Bounds from concavity in the two-orbital Kanamori model on the ladder with unequal legs at n = 11/6

Spin-½ electrons move on an infinite one-dimensional lattice with sites A and B in each cell. Each site i also has a second orbital, labelled i′. Each cell's bonds, with the far end's cell offset in brackets, are of three types:
  α (one leg): A–A(1), with t = 1, t′ = 0.2
  β (the other leg): B–B(1), with t = 0.7, t′ = 0.14
  γ (rungs): A–B, with t = 0.25, t′ = 0.05
Each site has three bonds.

  H = Σ_bonds [−t T_ij − t′ T_i′j′] + Σ_sites [U d_i + U₂ d_i′ + ε′ n_i′ + U′ n_i n_i′ − J_H(2 S_i·S_i′ + (1/2) n_i n_i′ − P_ii′)],

with T_ij = Σ_σ (c†_iσ c_jσ + h.c.), n_i = n_i↑ + n_i↓, d_i = n_i↑ n_i↓, S_i the spin at i and P_ij = c†_i↑ c†_i↓ c_j↓ c_j↑ + h.c. Here U = 2, U₂ = 2, ε′ = 1, U′ = 1 and J_H = 0.5. There are n = 11/6 electrons per site, or 11/3 per cell, and e is the ground-state energy per site. Let x = 0.25 be the hopping on the γ bonds. What do energy bounds at other values of x prove about w = ⟨∂H/∂x⟩ per site, in any ground state at x = 0.25?

Bounds on e and w are rounded outwards (lower ones down, upper ones up). Gaps come from the printed numbers.

Here w = −0.5⟨T_ij on γ bonds⟩, averaged over equivalent terms. The ground state at x = 0.25 is a trial state at any other x, so e(x) ≤ e(0.25) + (x − 0.25)w. A lower bound at a larger x therefore limits w from below, and one at a smaller x from above.

Lower bounds come from Anderson's argument. In a symmetry-averaged state equivalent terms have equal means, so one cell of H − μ Σ (n_i + n_i′) has the same mean as any cluster operator h with the same total coefficient for each type of term. That mean is at least the lowest level of h over all particle numbers, or the sum of these if several clusters share h. The coefficients are optimized on the sites A0 B0 A1 (I) and B0 B1 B2 (II), and then on A0 B0 A1 B1, in 4 s a point. Sites are named by position, so B1 is site B of cell 1. Upper bounds are from matrix-product states of bond dimension up to 56. The gap between the two is given relative to the energy that the upper bound gains over uncorrelated sites, filled at random so as to minimize just the on-site terms.

At x = 0.25, with sites numbered from 1 as listed, the coefficients on three sites, at μ = 1.89, round to
  h on I = −T_13 − 0.2 T_1′3′ − 0.25 T_12 − 0.05 T_1′2′ + 0.28 P_11′ + 0.22 P_33′ + 0.03 P_22′ − 0.56 S_1·S_1′ − 0.44 S_3·S_3′ − 0.04 S_2·S_2′ + 1.34 d_1 + 0.66 d_3 + 1.08 d_1′ + 0.92 d_3′ + 0.21 d_2′ + 0.43 n_1 n_1′ + 0.32 n_3 n_3′ + 0.01 n_2 n_2′ − 0.51 n_1′ − 0.38 n_3′ − 0.04 n_2′ − 1.17 n_1 − 0.72 n_3 + 0.01 n_2.
  h on II = −0.7(T_12 + T_23)/2 − 0.14(T_1′2′ + T_2′3′)/2 + 0.19(P_11′ + P_33′)/2 + 0.28 P_22′ − 0.36(S_1·S_1′ + S_3·S_3′)/2 − 0.6 S_2·S_2′ + 0.5(d_1 + d_3)/2 + 1.5 d_2 + 0.89(d_1′ + d_3′)/2 + 0.9 d_2′ + 0.22(n_1 n_1′ + n_3 n_3′)/2 + 0.52 n_2 n_2′ − 0.27(n_1′ + n_3′)/2 − 0.58 n_2′ − 0.51(n_1 + n_3)/2 − 1.39 n_2.
With 0, 1, 2, … electrons the lowest levels are about 0.00, −1.99, −3.50, −3.81, −3.889, −3.886, −3.881, −3.854, −3.66, −2.78, −1.62, −0.22, 1.63 on I; 0.00, −1.58, −2.36, −2.58, −2.72, −2.787, −2.787, −2.69, −2.24, −1.74, −1.19, −0.12, 1.25 on II. The proved minima give e ≥ [−3.8890 − 2.7872 + 1.89 × 11/3]/2 ≥ 0.126. A separate certificate, not shown, has less rounded coefficients, and its own minima over all particle numbers give 0.130.

At x = 0.5, the coefficients on three sites, at μ = 1.89, round to
  h on I = −T_13 − 0.2 T_1′3′ − 0.5 T_12 − 0.05 T_1′2′ + 0.31 P_11′ + 0.19 P_33′ + 0.03 P_22′ − 0.65 S_1·S_1′ − 0.35 S_3·S_3′ − 0.11 S_2·S_2′ + 1.58 d_1 + 0.42 d_3 + 1.09 d_1′ + 0.91 d_3′ − 0.01 d_2 + 0.22 d_2′ + 0.49 n_1 n_1′ + 0.26 n_3 n_3′ + 0.05 n_2 n_2′ − 0.57 n_1′ − 0.32 n_3′ − 0.08 n_2′ − 1.37 n_1 − 0.52 n_3.
  h on II = −0.7(T_12 + T_23)/2 − 0.14(T_1′2′ + T_2′3′)/2 + 0.19(P_11′ + P_33′)/2 + 0.28 P_22′ − 0.33(S_1·S_1′ + S_3·S_3′)/2 − 0.56 S_2·S_2′ + 0.53(d_1 + d_3)/2 + 1.48 d_2 + 0.88(d_1′ + d_3′)/2 + 0.9 d_2′ + 0.21(n_1 n_1′ + n_3 n_3′)/2 + 0.49 n_2 n_2′ − 0.26(n_1′ + n_3′)/2 − 0.55 n_2′ − 0.53(n_1 + n_3)/2 − 1.36 n_2.
The levels are about 0.00, −2.12, −3.65, −3.96, −4.061, −4.073, −4.074, −4.01, −3.78, −2.88, −1.71, −0.28, 1.69 on I; 0.00, −1.55, −2.34, −2.56, −2.71, −2.768, −2.768, −2.67, −2.23, −1.73, −1.20, −0.15, 1.19 on II. The proved minima give e ≥ [−4.0745 − 2.7685 + 1.89 × 11/3]/2 ≥ 0.043. A separate certificate with less rounded coefficients gives 0.044.

The table's other lower bounds, including all those on 4 sites, come from separate certificates that are not shown. Unless stated otherwise, what follows uses the better lower bound in each row.
x | lower bound, 3 sites | lower bound, 4 sites | upper bound | uncorrelated sites | gap
0 | 0.159 | −0.009 | – | – | –
0.0625 | 0.157 | −0.009 | – | – | –
0.125 | 0.152 | −0.009 | 0.702 | 1.250 | 100%
0.1875 | 0.143 | −0.009 | – | – | –
0.25 | 0.130 | −0.010 | 0.644 | 1.250 | 85%
0.375 | 0.093 | −0.011 | – | – | –
0.5 | 0.044 | −0.012 | 0.597 | 1.250 | 85%
0.75 | −0.084 | −0.018 | – | – | –
1 | −0.238 | −0.028 | – | – | –

The chords from x = 0.25 are:
  to 0: w ≤ (0.644 − 0.159)/0.25 ≤ 1.940
  to 0.0625: w ≤ (0.644 − 0.157)/0.1875 ≤ 2.598
  to 0.125: w ≤ (0.644 − 0.152)/0.125 ≤ 3.936
  to 0.1875: w ≤ (0.644 − 0.143)/0.0625 ≤ 8.016
  to 0.375: w ≥ (0.093 − 0.644)/0.125 ≥ −4.408
  to 0.5: w ≥ (0.044 − 0.644)/0.25 ≥ −2.400
  to 0.75: w ≥ (−0.018 − 0.644)/0.5 ≥ −1.324
  to 1: w ≥ (−0.028 − 0.644)/0.75 ≥ −0.896
So −0.896 ≤ w ≤ 1.940, from x = 1 and 0. The trial state has −0.017 (uncertified). With three sites the range is −1.176 to 1.940. The short chord to 0.375 is not the best, and over so small a step the gap 0.514 amounts to 4.1 in w.

At x = 0.125 the best chords go to 1 and 0: w ≥ (−0.028 − 0.702)/0.875 ≥ −0.835 and w ≤ (0.702 − 0.159)/0.125 ≤ 4.344, against −0.041 in the trial state.
At x = 0.5 the best chords go to 1 and 0: w ≥ (−0.028 − 0.597)/0.5 ≥ −1.250 and w ≤ (0.597 − 0.159)/0.5 ≤ 0.876, against −0.186 in the trial state.
These two ranges overlap, so they do not prove that w changes at all. Concavity also fills in the table: e(0.3125) is at least the average of 0.130 and 0.093, so at least 0.111, and at most 0.644 + 0.0625 × (1.940) ≤ 0.766.